Four spin-½ fermions on a ring with a barrier

Four spin-½ fermions (ħ = m = 1) move in the continuum on a ring of circumference 4, with −2 ≤ x ≤ 2, in the potential v(x) = 2χ[−0.25, 0.25], where χ is 1 on its interval and 0 elsewhere. They have the softened dipolar repulsion w(r) = 1/(r² + 0.5625)^(3/2) along the chord r = (4/π)|sin(πΔx/4)|. E is the lowest singlet without flux. What does a flux Φ of half a quantum do?

Bounds, including those on w and one-particle levels, are rounded outwards (lower ones down, upper ones up). Tabulated gaps come from the printed numbers.

The lowest one-particle levels are:
Φ | orbital | free wavenumber | energy to first order in v | certified at least
0 | 1 | 0 | 0 + 0.250 | 0.159
0 | 2, 3 | ±(1/2)π | 1.234 + 0.250 ± 0.225 | 1.256, 1.695
0 | 4, 5 | ±π | 4.935 + 0.250 ± 0.159 | 5.020, 5.380
½ | 1, 2 | ±(1/4)π | 0.308 + 0.250 ± 0.244 | 0.314, 0.690
½ | 3, 4 | ±(3/4)π | 2.776 + 0.250 ± 0.196 | 2.826, 3.247
Dropping w gives E ≥ 2 × 0.159 + 2 × 1.256 = 2.830, and w ≥ w(4/π) ≥ 0.309 for each of six pairs raises that to 4.684.

A preliminary trial state gives E ≤ 7.55. Bazley's inequality w ≥ P[P(w + c)⁻¹P]⁻¹P − c holds for any projection P and shift c > 0. If P keeps the orbital products with energy under the cutoff 7.55 + 6c, all others stay at or above 7.55, and a finite matrix gives the bound. Projected singly, the pairs in the orbitals (1,1,2,2), even or odd under exchange, would trade means for harmonic means:
pair | number | ⟨w⟩ | 1/⟨1/(w + 0.02)⟩ − 0.02
(1,1) even | 1 | 0.994 | 0.626
(1,2) odd | 3 | 0.940 − 0.450 ≈ 0.490 | 0.413
(1,2) even | 1 | 0.940 + 0.450 ≈ 1.390 | 1.012
(2,2) even | 1 | 1.022 | 0.582
First order is about 2.830 + 0.994 + 3 × 0.490 + 1.390 + 1.022 ≈ 7.706. The cutoff 7.67 keeps ten singlets and gives 6.864. The best trial state's main configurations in the first eight orbitals have these uncertified weights.
orbitals | energy | in that matrix's lowest state | in the best trial state
(1,1,2,2) | 2 × 0.159 + 2 × 1.256 = 2.830 | 0.9701 | 0.9534
(1,2,2,3) | 0.159 + 2 × 1.256 + 1.695 = 4.366 | 0.0149 | 0.0139
(1,1,3,3) | 2 × 0.159 + 2 × 1.695 = 3.708 | 0.0019 | 0.0117
(2,2,3,3) | 2 × 1.256 + 2 × 1.695 = 5.902 | 0.0119 | 0.0084
(1,2,3,4) | 0.159 + 1.256 + 1.695 + 5.020 = 8.130 | left out | 0.0075
(1,1,2,4) | 2 × 0.159 + 1.256 + 5.020 = 6.594 | 0.0011 | 0.0019
(1,1,4,4) | 2 × 0.159 + 2 × 5.020 = 10.358 | left out | 0.0007
all others | – | 0.0001 | 0.0025

Rayleigh–Ritz gives upper bounds, and gaps are relative to w's effect, 4.71.
c | cutoff | states | lower | upper | gap | time
0.02 | 7.67 | 10 | 6.86 | 7.62 | 16% | 30 ms
0.7 | 11.75 | 26 | 7.44 | 7.57 | 2.8% | 30 ms
2 | 19.55 | 93 | 7.531 | 7.544 | 0.28% | 40 ms
5 | 37.55 | 347 | 7.54084 | 7.54158 | 0.016% | 0.11 s
10 | 67.55 | 1184 | 7.541400 | 7.541476 | 0.0016% | 0.77 s
So 7.541400 ≤ E ≤ 7.541476. Even without w, the enclosures of the orbital energies would leave a gap of 4.5×10⁻⁵. The trial state has ⟨Σw⟩ ≈ 4.57 and largest natural occupations 1.971, 1.964, 0.052, 0.011.

The same method encloses the other states.
state | bound without w | main orbitals and weight | lower | upper | minus E
lowest triplet at Φ = 0 | 3.269 | (1,1,2,3), 98% | 7.73586 | 7.73599 | [0.194384, 0.194590]
lowest quintet at Φ = 0 | 8.130 | (1,2,3,4), over 99% | 11.95655 | 11.95667 | [4.415074, 4.415270]
lowest singlet at Φ = ½ | 2.008 | (1,1,2,2), 98% | 6.64020 | 6.64032 | [−0.901276, −0.901080]
lowest triplet at Φ = ½ | 4.144 | (1,1,2,3), 97% | 8.635921 | 8.636014 | [1.094445, 1.094614]
lowest quintet at Φ = ½ | 7.077 | (1,2,3,4), over 99% | 10.91288 | 10.91301 | [3.371404, 3.371610]
The flux lowers the ground state by between 0.901080 and 0.901276. The ground state is a singlet at both fluxes.

Other repulsions give:
w | ground state at Φ = 0 | at Φ = ½ | shift
0.1/(r² + 0.5625)^(3/2) | singlet [3.31758, 3.31764] | singlet [2.48463, 2.48473] | [−0.83301, −0.83285]
0.25/(r² + 0.5625)^(3/2) | singlet [4.03869, 4.03877] | singlet [3.19100, 3.19111] | [−0.84777, −0.84758]
0.5/(r² + 0.5625)^(3/2) | singlet [5.22373, 5.22387] | singlet [4.35502, 4.35518] | [−0.86885, −0.86855]
1.5/(r² + 0.5625)^(3/2) | singlet [9.80128, 9.80164] | singlet [8.87673, 8.87707] | [−0.92491, −0.92421]